The spinless Salpeter equation for a particle of mass 1 in an inverse cube root

In the continuum in three dimensions (ħ = c = 1), H = √(p² + 1) + V(r), with V = −0.2/r^(1/3). Bound the lowest level E for ℓ = 0, 1 and 2. Gaps are relative to the binding energy below 1.

Bounds are rounded outwards (lower ones down, upper ones up). Gaps and other percentages come from the printed numbers.

Two local substitutes for the root give lower bounds. One is Herbst's inequality, which in the sector ℓ is |p| ≥ C/r with C = 2Γ(ℓ/2 + 1)²/Γ(ℓ/2 + ½)². It's applied after √(p² + 1) ≥ s|p| + √(1 − s²) for any s in [0, 1]. The other uses that the square root is operator monotone: for any φ(r), 1 + p² ≥ M = 1 + φ′ + (2ℓ + 2)φ/r − φ², so H ≥ V + √M if M ≥ 0. From above, the root lies below each tangent (1 + p² + μ²)/(2μ), which gives a Schrödinger operator, and Ritz's method can take it exactly in momentum space. All bounds are proved in interval arithmetic. Brackets show the gap to the best bound on the other side.

For ℓ = 0, where the binding energy is about 0.0919 (uncertified):
- With C = 2/π and s = 0.22, V + 0.22C/r ≥ −0.092, with its minimum at r ≈ 3.0, and the mass adds about 0.9754999, so E ≥ 0.8834 (27%).
- φ = 0.2 gives M = 0.4/r + 0.96 and E ≥ 0.9028 (5.7%), tightest at r ≈ 5.0.
- φ = 0.071 + 0.2173r/(5 + r) gives M = 0.142/r + 0.994959 + 0.6519/(5 + r) − 0.0308566r/(5 + r) − 0.2173r/(5 + r)² − 0.04721929r²/(5 + r)² and E ≥ 0.90781 (0.27%), tightest at r ≈ 2.1 and 8.2.
- The best φ solves a Klein–Gordon problem: a validated node count shows 1 + p² ≥ max(0.908042 − V, 0)², so E ≥ 0.908042 (0.014%).
- The nonrelativistic tangent μ = 1 adds 1 to the level of p²/2 + V, at most −0.0915383, so E ≤ 0.908462 (0.46%).
- The tangent μ = 1.019 adds about 1.0001771 to the level of p²/2.038 + V, at most −0.0918836, so E ≤ 0.908294 (0.27%).
- The radial function e^(−0.2r) has ⟨V⟩ ≈ −0.1108581 and ⟨p²⟩ = 0.04, so Jensen's inequality would put its kinetic term below 1.0198040. Its momentum density, ∝ p²/(p² + 0.04)⁴, gives about 1.0193260, so E ≤ 0.908468 (0.46%).
- Polynomials of 4, 6 and 8 terms times e^(−0.4r) give E ≤ 0.90806384, 0.90805472 and 0.90805471 (1.2 s).
So 0.908042 ≤ E ≤ 0.90805471, a gap of 0.014%. The last Ritz step gained under 0.1% of that.

For ℓ = 1, where the binding energy is about 0.0716 (uncertified):
- With C = π/2 and s = 0.18, V + 0.18C/r ≥ −0.06475, with its minimum at r ≈ 8.7, and the mass adds about 0.98367, so E ≥ 0.9189 (13%).
- φ = 0.17 gives M = 0.68/r + 0.9711 and E ≥ 0.9263 (3.0%), tightest at r ≈ 11.
- φ = 0.06 + 0.1937r/(10 + r) gives M = 0.24/r + 0.9964 + 0.9685/(10 + r) − 0.023244r/(10 + r) − 0.1937r/(10 + r)² − 0.03751969r²/(10 + r)² and E ≥ 0.928376 (0.084%), tightest at r ≈ 16.
- The best φ gives E ≥ 0.9284348 (0.0017%).
- The nonrelativistic tangent μ = 1 adds 1 to the level of p²/2 + V, at most −0.07138505, so E ≤ 0.9286150 (0.25%).
- The tangent μ = 1.014 adds about 1.00009665 to the level of p²/2.028 + V, at most −0.07158382, so E ≤ 0.9285129 (0.11%).
- The radial function r e^(−0.17r) has ⟨V⟩ ≈ −0.08556560 and ⟨p²⟩ = 0.0289, so Jensen's inequality would put its kinetic term below 1.01434709. Its momentum density, ∝ p⁴/(p² + 0.0289)⁶, gives about 1.01422586, so E ≤ 0.9286603 (0.31%).
- Polynomials of 4, 6 and 8 terms times r e^(−0.25r) give E ≤ 0.928436082, 0.928436018 and 0.928436018 (1.2 s).
So 0.9284348 ≤ E ≤ 0.928436018, a gap of 0.0017%. The last Ritz step gained under 0.1% of that.

For ℓ = 2, where the binding energy is about 0.0614 (uncertified):
- With C = 8/π and s = 0.17, V + 0.17C/r ≥ −0.05233, with its minimum at r ≈ 17, and the mass adds about 0.98544, so E ≥ 0.9331 (9.0%).
- φ = 0.16 gives M = 0.96/r + 0.9744 and E ≥ 0.9374 (2.0%), tightest at r ≈ 19.
- φ = 0.067 + 0.1789r/(20 + r) gives M = 0.402/r + 0.995511 + 1.2523/(20 + r) − 0.0239726r/(20 + r) − 0.1789r/(20 + r)² − 0.03200521r²/(20 + r)² and E ≥ 0.938580 (0.033%), tightest at r ≈ 13 and 28.
- The best φ gives E ≥ 0.93859998 (0.00047%).
- The nonrelativistic tangent μ = 1 adds 1 to the level of p²/2 + V, at most −0.061286260, so E ≤ 0.93871374 (0.19%).
- The tangent μ = 1.012 adds about 1.000071146 to the level of p²/2.024 + V, at most −0.061432650, so E ≤ 0.93863850 (0.063%).
- The radial function r² e^(−0.16r) has ⟨V⟩ ≈ −0.073915596 and ⟨p²⟩ = 0.0256, so Jensen's inequality would put its kinetic term below 1.012719113. Its momentum density, ∝ p⁶/(p² + 0.0256)⁸, gives about 1.012658651, so E ≤ 0.93874306 (0.23%).
- Polynomials of 4, 6 and 8 terms times r² e^(−0.25r) give E ≤ 0.9386003811, 0.9386002657 and 0.9386002656 (1.5 s).
So 0.93859998 ≤ E ≤ 0.9386002656, a gap of 0.00047%. The last Ritz step gained under 0.1% of that.

The step from ℓ = 0 to ℓ = 1 is therefore between 0.020380 and 0.020395.